Bounds on He₃⁴⁺ (isosceles triangle with apex angle 120°, R = 2 bohr) carried over from other molecules

Two electrons move in the continuum around fixed nuclei: He(1) and He(3) are each a distance R from He(2), at an angle of 120°, where R = 2. In atomic units Ĥ = h₁ + h₂ + 1/r₁₂, with h = −∇²/2 − 2/r_He(1) − 2/r_He(2) − 2/r_He(3). Energies omit the nuclear repulsion, 2·4/2 + 4/3.464 ≈ 5.155. The point group is C2v, with He(1) at (0, 1.73, −0.33), He(2) at (0, 0, 0.67) and He(3) at (0, −1.73, −0.33). How well do certified results for other charges and sizes bound the energy E of its lowest singlet and triplet, with no new integral?

Bounds are rounded outwards (lower ones down, upper ones up), with L/κ and its weighted sum rounded down and the cost of missing charge up. Percentages come from the printed numbers.

Let another molecule have the certified lower bound L, and fit on some of these centres when enlarged κ times. Scaling gives κT − ΣZ/r + 1/r₁₂ ≥ L/κ with its charges Z, where T is the kinetic energy. Averaging over equivalent placings shares those charges out. From a library of solved molecules of comparable charge and size, a linear program picks some, with weights w that use no more repulsion than Ĥ has (Σw ≤ 1), and leave a share t = 1 − Σwκ ≥ 0 of T. If charges totalling z are missing once w is rounded down, they and tT are bounded like a hydrogenic atom, which costs z²/t for singlets and 5z²/(8t) for triplets. Then E is at least Σ wL/κ less that cost. Each row names a molecule, its charges and the centres that it is put on, and κ is the first two centres' distance here over that in the molecule (rounded up if irrational).

singlets of diatomics | L | κ | Z at He(1) | Z at He(2) | L/κ | w
Li₂⁴⁺ (3, 3) on He(1), He(2) | −11.539 | 2/2 = 1 | 1.5 | 3 | −11.539 | 0.627
Li₂⁴⁺ (3, 3) on He(1), He(2) | −10.670 | 2/3 = 2/3 | 1.5 | 3 | −16.005 | 0.039
Be₂⁶⁺ (4, 4) on He(1), He(3) | −18.805 | 3.464102/2.5 ≈ 1.38565 | 4 | 0 | −13.572 | 0.25
weighted sum |  | 0.9994125 | 1.999 | 1.998 | −11.2522 | 0.916

With z = 2·0.001 + 0.002 and t = 0.0005875, E ≥ −11.2522 − 0.0273 = −11.2795.

singlets of up to three centres | L | κ | Z at He(1) | Z at He(2) | L/κ | w
Li₃⁷⁺ (3, 3, 3) on He(1), He(2), He(3) | −23.400 | 2/0.8 = 2.5 | 3 | 3 | −9.360 | 2/21
Li₃⁷⁺ (3, 3, 3) on He(1), He(2), He(3) | −16.065 | 2/1.5 = 4/3 | 3 | 3 | −12.049 | 4/7
weighted sum |  | 1 | 2 | 2 | −7.7766 | 2/3

No charge is missing, so E ≥ −7.7766. From above, the library's best singlet trial function for this shape, that of Li₃⁷⁺ (3, 3, 3) on He(1), He(2), He(3), with κ = 4/3, has T ≤ 7.312, 1/r₁₂ ≤ 0.941 and Σ1/r ≥ 2.124 at He(1)/He(3) and 3.857 at He(2), so E ≤ 7.312/(4/3)² + (0.941 − 4·2.124 − 2·3.857)/(4/3) ≤ −7.338.

triplets of diatomics | L | κ | Z at He(1) | Z at He(2) | L/κ | w
Li₂⁴⁺ (3, 3) on He(1), He(2) | −11.508 | 2/2 = 1 | 1.5 | 3 | −11.508 | 0.557
BeLi⁵⁺ (4, 3) on He(2), He(1) | −15.518 | 2/2 = 1 | 1.5 | 4 | −15.518 | 0.081
Be₂⁶⁺ (4, 4) on He(1), He(3) | −18.805 | 3.464102/2.5 ≈ 1.38565 | 4 | 0 | −13.572 | 0.26
weighted sum |  | 0.998269 | 1.997 | 1.995 | −11.1957 | 0.898

With z = 2·0.003 + 0.005 and t = 0.001731, E ≥ −11.1957 − 0.0437 = −11.2394.

triplets of up to three centres | L | κ | Z at He(1) | Z at He(2) | L/κ | w
Li₃⁷⁺ (3, 3, 3) on He(1), He(2), He(3) | −21.462 | 2/0.8 = 2.5 | 3 | 3 | −8.585 | 2/21
Li₃⁷⁺ (3, 3, 3) on He(1), He(2), He(3) | −15.716 | 2/1.5 = 4/3 | 3 | 3 | −11.787 | 4/7
weighted sum |  | 1 | 2 | 2 | −7.5531 | 2/3

No charge is missing, so E ≥ −7.5531. From above, the library's best triplet trial function for this shape, that of Li₃⁷⁺ (3, 3, 3) on He(1), He(2), He(3), with κ = 4/3, has T ≤ 8.453, 1/r₁₂ ≤ 0.612 and Σ1/r ≥ 2.580 at He(1)/He(3) and 3.099 at He(2), so E ≤ 8.453/(4/3)² + (0.612 − 4·2.580 − 2·3.099)/(4/3) ≤ −7.174.

Solving this system directly shows the losses. In brackets is each bound's distance from the direct upper bound, relative to the ionization energy (the ion's ground energy, from a separate trial function, less this level's upper bound: −4.099 + 7.409 = 3.310 for ¹A₁, −4.099 + 7.240 = 3.141 for ³B₂):

spin | direct enclosure | direct, without electron repulsion | carried lower bounds | carried upper bound
singlet | [−7.4100467, −7.4099748] | −8.202 (24%) | −11.2795 (117%), −7.7766 (11%) | −7.338 (2.2%)
triplet | [−7.2402802, −7.2402466] | −7.696 (15%) | −11.2394 (127%), −7.5531 (10%) | −7.174 (2.1%)